Young-diagram inequalities for an SU(3) strip with two sites, one triangle and one square per cell

For each n ∈ ℤ, the sites aₙ and bₙ have three states (colours), P swaps two sites, and

H = Σₙ [2 [P(aₙ, bₙ) + P(bₙ, aₙ₊₁) + P(aₙ, aₙ₊₁)] − P(bₙ, bₙ₊₂)].

Bound the ground-state energy per cell, e, in exact rationals.

Bounds and percentage ranges are rounded outwards (lower ends down, upper ends up), but values after ≈ are rounded to the nearest. The gap and percentages come from the printed bounds.

Averaged over n, let x = ⟨P(aₙ, bₙ) + P(bₙ, aₙ₊₁)⟩/2, y = ⟨P(aₙ, aₙ₊₁)⟩ and z = ⟨P(bₙ, bₙ₊₂)⟩, so that e = 4x + 2y − z. A block here is two groups of sites, with one coupling inside each and one between them. The sum P(A) of all swaps in a group equals Σ(column − row) over the boxes of its Young diagram, which has at most three rows and is written by row lengths. The swaps across are P(A; B) = P(A ∪ B) − P(A) − P(B), and α⊗β → γ gives the diagrams of A, B and A ∪ B. A block's lowest level, averaged over its images under the lattice's symmetries, is a linear inequality on the means, and a linear program combines these.

Single bonds give x ≥ −1, y ≥ −1 and z ≤ 1, so e ≥ −4 − 2 − 1 = −7. Such blocks of three gain nothing in x, y and z alone.

Blocks of four sites:
- P(a₁, b₁, b₂; a₂) is least for [21]⊗[1] → [211], at −2 − 0 = −2, so 2x + y ≥ −2 (the last optimum had −3).
Then e = 2(2x + y) − z ≥ −4 − 1 = −5. An optimal point is x = −2/3, y = −2/3, z = 1.

Blocks of up to five sites:
- P(a₁, b₁, b₂, a₃; a₂) is least for [22]⊗[1] → [221], at −2 − 0 = −2, tied with [31]⊗[1] → [311], so x + y ≥ −1 (was −4/3).
- 2P(a₁, a₂; b₁) − P(a₁, a₂) is least for [11]⊗[1] → [111], at 2(−3 + 1) − (−1) = −3, tied with [2]⊗[1] → [21], so 4x − y ≥ −3.
Then e = (12/5)(x + y) + (2/5)(4x − y) − z ≥ −12/5 − 6/5 − 1 = −23/5 = −4.6. An optimal point is x = −4/5, y = −1/5, z = 1. Such blocks of six gain nothing in x, y and z alone.

Bring in the uncoupled p = ⟨P(aₙ, bₙ₊₁) + P(bₙ, aₙ₊₂)⟩/2, which must cancel in the end:
- 2P(b₁, b₂, b₃; a₂, a₃) + P(a₂, a₃) is least for [21]⊗[2] → [221], at 2(−2 − 0 − 1) + 1 = −5, tied with [3]⊗[11] → [311], so 8x + y + 4p ≥ −5.
- −2P(b₁, a₂; b₃) + P(b₁, a₂) is least for [11]⊗[1] → [21], at −2(0 + 1) + (−1) = −3, tied with [2]⊗[1] → [3], so x − 2z − 2p ≥ −3.
Then e = (16/9)(x + y) + (2/9)(8x + y + 4p) + (4/9)(x − 2z − 2p) − (1/9)z ≥ −16/9 − 10/9 − 4/3 − 1/9 = −13/3 ≈ −4.3333. An optimal point is x = −2/3, y = −1/3, z = 1, p = 1/6.

Bring in the uncoupled q = ⟨P(bₙ, bₙ₊₁)⟩, which must cancel in the end:
- 3P(b₁, a₂, b₂; a₁, a₃) + 5P(b₁, a₂, b₂) is least for [111]⊗[11] → [221], at 3(−2 + 3 + 1) + 5×(−3) = −9, tied with [111]⊗[2] → [311] and [21]⊗[2] → [221], so 16x + 6y + 6p + 5q ≥ −9.
- 2P(b₁, b₂; a₂) − P(b₁, b₂) is least for [11]⊗[1] → [111], at 2(−3 + 1) − (−1) = −3, tied with [2]⊗[1] → [21], so 4x − q ≥ −3.
Then e = (18/11)(x + y) + (2/33)(16x + 6y + 6p + 5q) + (2/11)(x − 2z − 2p) + (10/33)(4x − q) − (7/11)z ≥ −18/11 − 6/11 − 6/11 − 10/11 − 7/11 = −47/11 ≈ −4.2727. An optimal point is x = −7/11, y = −4/11, z = 1, p = 2/11, q = 5/11.

All two-group blocks of up to six among nine consecutive sites (ordered a₁, b₁, a₂, …), with 12 unknowns, stay at −47/11. The uncoupled p and q were picked with hindsight, by trying subsets of the means in this program's certificate.

From above, take products of antisymmetrized blocks. A swap is −1 inside one, and between blocks its mean is the chance of equal colours. Periods of 1, 2, 3 and 4 cells were searched.
- Single sites, repeated every two cells: give colour 1 to a₁, colour 2 to b₁, b₂ and colour 3 to a₂. Then x = 0, y = 0 and z = 1, so e ≤ −1.
- Pairs, repeated every two cells: antisymmetrize a₁a₂ in colours {1, 2}; give colour 3 to b₁, b₂. Then x = 0, y = (−1 + 1/2)/2 = −1/4 and z = 1, so e ≤ −3/2 = −1.5.
- Up to three sites, repeated every three cells: antisymmetrize a₁b₁a₂ in a singlet and b₂a₃b₃ in a singlet. Then x = (−4×1 + 2×1/3)/6 = −5/9, y = (−1 + 2×1/3)/3 = −1/9 and z = 1/3, so e ≤ −25/9 ≈ −2.7778.

Numerically, weighted clusters of 9 sites certify e ≥ −3.560 (1 s), and a matrix-product state of bond dimension 32 certifies e ≤ −3.382 (3 s). The gap between the rational bounds −47/11 and −25/9 is 1.49, about 30% of the best upper bound's depth below the infinite-temperature energy of 5/3. By the numerical bounds, the rational lower bound's own error is 47 to 60% of that gap.

The matrix-product state has x = −0.4806, y = −0.3797, z = 0.7003, p = 0.2311 and q = 0.8081 (uncertified). Its excess over −47/11 is the sum of each inequality's slack times its multiplier:

inequality | slack | multiplier | product
x + y ≥ −1 | 0.1397 | 18/11 | 0.2286
16x + 6y + 6p + 5q ≥ −9 | 4.4593 | 2/33 | 0.2703
x − 2z − 2p ≥ −3 | 0.6566 | 2/11 | 0.1194
4x − q ≥ −3 | 0.2695 | 10/33 | 0.0817
z ≤ 1 | 0.2997 | 7/11 | 0.1907

These products, from the rounded means, add up to 0.8907.